Weighted clusters for the SU(4) Heisenberg model on a six-coordinated trigonal net, J = (0.4, 1, 1)

SU(4) spins, each with four colours, sit on an infinite six-coordinated trigonal net. Its 3D cell has three sites (A1 to A3), and A2(0,0,−1) is A2 shifted by (0,0,−1) cells. Each cell's nine bonds form three symmetry classes:
class 1, J₁ = 0.4: A1–A2(0,0,−1), A1–A3(0,0,1), A2–A3 (making chains)
class 2, J₂ = 1: A1–A2, A1–A3, A2–A3(0,0,1) (making chains)
class 3, J₃ = 1: A1–A2(0,−1,0), A1–A3(−1,−1,0), A2–A3(−1,0,1) (making chains)
H = Σ J Pᵢⱼ counts each bond once. Pᵢⱼ swaps two sites' colours. Bound the ground-state energy per site, e.

Bounds are rounded outwards (lower ones down, upper ones up). Unless stated otherwise, gaps and percentages come from the printed numbers.

Let p₁, p₂, p₃ be the means of ⟨P⟩ over each class. Then e = 0.4 p₁ + p₂ + p₃. The contents of Young diagrams with at most four rows show 2p₂ + 2p₃ ≥ −3 on a four-arm star (A1, A2, A3, A2(0,−1,0), A3(−1,−1,0)) and 2p₁ + 2p₂ + 2p₃ ≥ −3 on a six-arm star (A1, A2, A3, A2(0,−1,0), A2(0,0,−1), A3(0,0,1), A3(−1,−1,0)). Multiplying by 0.3 and 0.2 and summing gives e ≥ −1.5000.

Any state bounds e from above. These repeat a unit along the given cell vectors, perhaps with commuting or disjoint gates on top, so that interval arithmetic can evaluate them on the infinite lattice.
optimized unit | repeated by | e ≤
three unentangled spins | (1,0,0) (0,1,0) (0,0,1) | 10⁻⁶
three 8-site clusters | (1,2,0) (1,0,2) (1,0,−2) | −0.5630
three 8-site clusters joined by eleven 2-site gates | (1,2,0) (1,0,2) (1,0,−2) | −0.6644

For Anderson's cluster bound, spread one cell's total couplings, 1.2 for p₁, 3 for p₂ and 3 for p₃, over the matching terms in a cluster, to make an operator W. Averaged over its symmetry copies, ⟨W⟩ = 3e in the ground state, so e ≥ λ/3 for its lowest eigenvalue λ. The weights can be tuned, and other terms added with weights that cancel over equivalent places, since neither changes that average. These are four of 20 clusters tried with tuned weights, each the best trade-off of bound and simplicity in its size range, except II, picked as a weaker contrast:
I, A1 with its six neighbours: A1, A2, A3, A2(0,0,−1), A3(0,0,1), A2(0,−1,0), A3(−1,−1,0)
II, a triangle with four of its ten neighbours: A1, A2, A3, A1(0,0,1), A1(0,0,−1), A1(0,1,0), A1(1,1,0)
III, A1 with its six neighbours and two further sites: A1, A2, A3, A2(0,0,−1), A3(0,0,1), A2(0,−1,0), A3(−1,−1,0), A2(0,−1,−1), A3(−1,−1,1)
IV, a class-2 bond with its eight neighbours: A1, A2, A3, A3(0,0,1), A1(0,0,1), A2(0,0,−1), A1(0,1,0), A2(0,−1,0), A3(−1,−1,0), A3(−1,0,1)

The table has certified lower bounds on e, with the number of free weights in brackets. The gap is from a row's best bound to the best trial state's energy, relative to 1.2644, that state's depth below the infinite-temperature energy 0.6.
cluster | sites | bonds by class | equal weights | tuned weights | added pair terms | added three-site terms | gap | seconds
I | 7 | 3+4+2 | −1.6042 | −1.4244 (2) | none free | −1.4159 (4) | 59% | 0.7
II | 7 | 3+2+2 | −1.9361 | −1.9298 (1) | none free | none free | 100% | 0.5
III | 9 | 3+4+4 | −1.6398 | −1.3549 (3) | −1.3461 (7) | not run | 54% | 2
IV | 10 | 4+5+4 | −1.5741 | −1.3032 (4) | −1.2354 (10) | not run | 45% | 7
On IV, tuned weights close 30% of the gap from −1.5741 and added pair terms 7.5%.

Number the sites of IV from 1 to 10. Each row's terms share its weight evenly.
for | terms | equal weight | mean in a ground state of that W | tuned weight
p₁ | 1–4, 2–3 | 0.6 | 0.105 | 0.6
p₁ | 1–6, 2–5 | 0.6 | −0.439 | 0.6
p₂ | 1–2 | 0.6 | 0.047 | 2.08
p₂ | 1–3, 2–4 | 1.2 | −0.659 | 0.83
p₂ | 3–6, 4–5 | 1.2 | −0.964 | 0.09
p₃ | 1–8, 2–7 | 1.5 | −0.868 | 1.5
p₃ | 1–9, 2–10 | 1.5 | −0.868 | 1.5
Equal weights let p₂ be −0.964 on 3–6 but 0.047 on the equivalent 1–2. Tuning gives these two terms the weights 0.045 and 2.1, and both means become −0.587 in a mixture of the tuned W's lowest states. For the Young diagrams [4,2,2,2], [3,3,2,2], [4,4,1,1], [4,3,2,1], [5,3,1,1], W's lowest levels are −3.9095, −3.9087, −3.9045, −3.8412, −3.8349, and no other sector goes below the least of them. With these rounded weights, interval Cholesky factorization proves W ≥ −3.9095, so e ≥ −1.3032.

That optimum still tells apart operators that the lattice makes equivalent. Added terms equalize the sets (a), (b) and (c) in turn, each the best of up to four tried, using three of the six further free weights.
set | added terms | mean just before its turn | weight
(a) | P on 5–8, 6–7 | 0.178 | 0.137
(a) | P on 7–10, 8–9 | −1.000 | −0.137
(b) | P on 1–10, 2–9 | 0.190 | 0.161
(b) | P on 3–8, 4–7 | −0.430 | −0.161
(c) | P on 1–7, 2–8 | 0.148 | 0.101
(c) | P on 3–9, 4–10 | −0.448 | −0.101
The seven earlier weights are now 0.569, 0.631, 1.544, 1.287, 0.169, 1.601, 1.399. With this rounding, W ≥ −3.7294, so e ≥ −1.2432, a gain of 0.06. With unrounded weights, the three steps bring 61%, 27% and 12% of the gain. The table's −1.2354 comes from a separate certificate, with all ten free weights tuned to seven decimals.

The best lower bound is the table's entry for IV with added pair terms, whose certificate isn't printed. So −1.2354 ≤ e ≤ −0.6644, which is 0.6644 to 1.2354 below the unentangled state's 0.
uncertified mean | optimum of cluster IV | best trial state | difference × coefficient in e
p₁ | −0.1981 | −0.0944 | 0.0415
p₂ | −0.6193 | −0.5540 | 0.0653
p₃ | −0.5369 | −0.0727 | 0.4642
The last column adds up to 0.5710, which is cluster IV's gap.

Retuning cluster I, without added terms, at other values of J₁ gives these bounds, beside its uncertified means:
J₁ | e ≥ | p₁ | p₂ | p₃
−0.2 | −1.5558 | 0.40 | −0.53 | −0.94
0 | −1.4872 | 0.27 | −0.56 | −0.93
0.2 | −1.4441 | 0.16 | −0.58 | −0.90
0.6 | −1.4272 | −0.07 | −0.59 | −0.80
0.8 | −1.4527 | −0.19 | −0.58 | −0.72
1.2 | −1.6551 | −0.81 | −0.26 | −0.42